Two bosons and an impurity in a one-dimensional trap

Two identical bosons A of mass 6 and an atom B of mass 1 move on a continuous line, each in a harmonic trap with ħ = ω = 1. Pairs repel by gδ(x − x′), with g(AA) = 0.5 and g(AB) = 0.5. E is the lowest level of even parity of the internal motion, without the centre of mass's ½.

Bounds are rounded outwards (lower ones down, upper ones up). Gaps come from the printed numbers.

In mass-scaled coordinates this is a plane oscillator, where a pair of reduced mass μ makes a δ line of strength γ = g√μ: 0.5√3 = 0.86603 for AA and 0.5√(6/7) = 0.46291 for AB. Each ordering fills a wedge of angle φ, with cos²φ = 3 × (6/7)/6² = 1/14 (74.50°) for AAB and cos²φ = (6/7) × (6/7)/1² = 36/49 (31.00°) for ABA. Free levels are 1, 3, 3, 5, 5, 5, 7, 7, …, and hard cores on all three pairs give 1 + 180°/74.50° in AAB, so 1 ≤ E ≤ 3.417.

In the free state with (0, 0) quanta along and across AA, √π V = 0.86603 + 2 × 0.46291 ≈ 1.792, so first order estimates 1 + 1.792/√π = 2.011.

Weinstein weakens each line by letting it act on only n Hermite modes. With G their free resolvent, each negative eigenvalue of 1/γ + G(ε) is a level lifted above ε. Take ε = 1.72 and the mode exp(−x²/2), which leaves 1.22 for the motion across. On one line G = Γ(−0.36)/2Γ(0.14) = −0.2916. Between lines √π G = Σⱼ C(2j, j) 4⁻ʲ cos²ʲφ/(2j + 1 − ε):
AA and AB: −1/0.72 + (1/28)/1.28 + (3/1568)/3.28 + 0.000114/5.28 + 7.12×10⁻⁶/7.28 + …, so the whole series gives G = −0.7675
AB and the other AB: −1/0.72 + (18/49)/1.28 + (486/2401)/3.28 + 0.124/5.28 + 0.0797/7.28 + …, so G = −0.5598.
On AA and the normalized sum of the AB modes (whose coupling to AA gains √2), 1/γ + G = [[1.1547 − 0.2916, −1.0854], [−1.0854, 2.1602 − 0.2916 − 0.5598]], with eigenvalues −0.022 and 2.19. Of one free level under 1.72, none can stay, so E ≥ 1.72. At 1.77, [[0.925, −1.013], [−1.013, 1.429]] lifts zero of one, too few.

Rayleigh–Ritz with polynomials in each wedge's polar coordinates gives upper bounds. Gaps are relative to the shift from 1, about 0.764.
n | trial functions | lower | upper | gap | time
1 | 6 | 1.726 | 1.767 | 5.4% | 80 ms
2 | 15 | 1.7582 | 1.7646 | 0.84% | 80 ms
4 | 45 | 1.7629 | 1.7645 | 0.21% | 0.11 s
8 | 91 | 1.76399 | 1.76443 | 0.058% | 0.16 s
16 | 191 | 1.76428 | 1.76443 | 0.020% | 0.36 s
32 | 305 | 1.764380 | 1.764426 | 0.0060% | 1.0 s
So 1.764380 ≤ E ≤ 1.764426. Eight modes give 1.406 without AA (whose trial ⟨V⟩ is 0.253) and 1.355 without AB (whose trial ⟨V⟩ is 0.316).

The same methods enclose the other low levels of this symmetry.
level | free | bounds (lower at n = 8) | all cores hard
second | 3 | [3.546268, 3.546294] | 3 + 180°/74.50° ≈ 5.416 in AAB
third | 3 | [3.63011, 3.63087] | 1 + 360°/74.50° ≈ 5.832 in AAB
fourth | 5 | [5.287118, 5.287142] | 1 + 180°/31.00° ≈ 6.806 in ABA
fifth | 5 | [5.502247, 5.502314] | 5 + 180°/74.50° ≈ 7.416 in AAB
sixth | 5 | [5.55676, 5.55776] | 3 + 360°/74.50° ≈ 7.832 in AAB

Scaling all couplings:
g(AA), g(AB) | lower at n = 16 | upper
0.05, 0.05 | 1.0980899 | 1.0980904
0.25, 0.25 | 1.436804 | 1.436837
1, 1 | 2.20968 | 2.21003
5, 5 | 3.09437 | 3.09461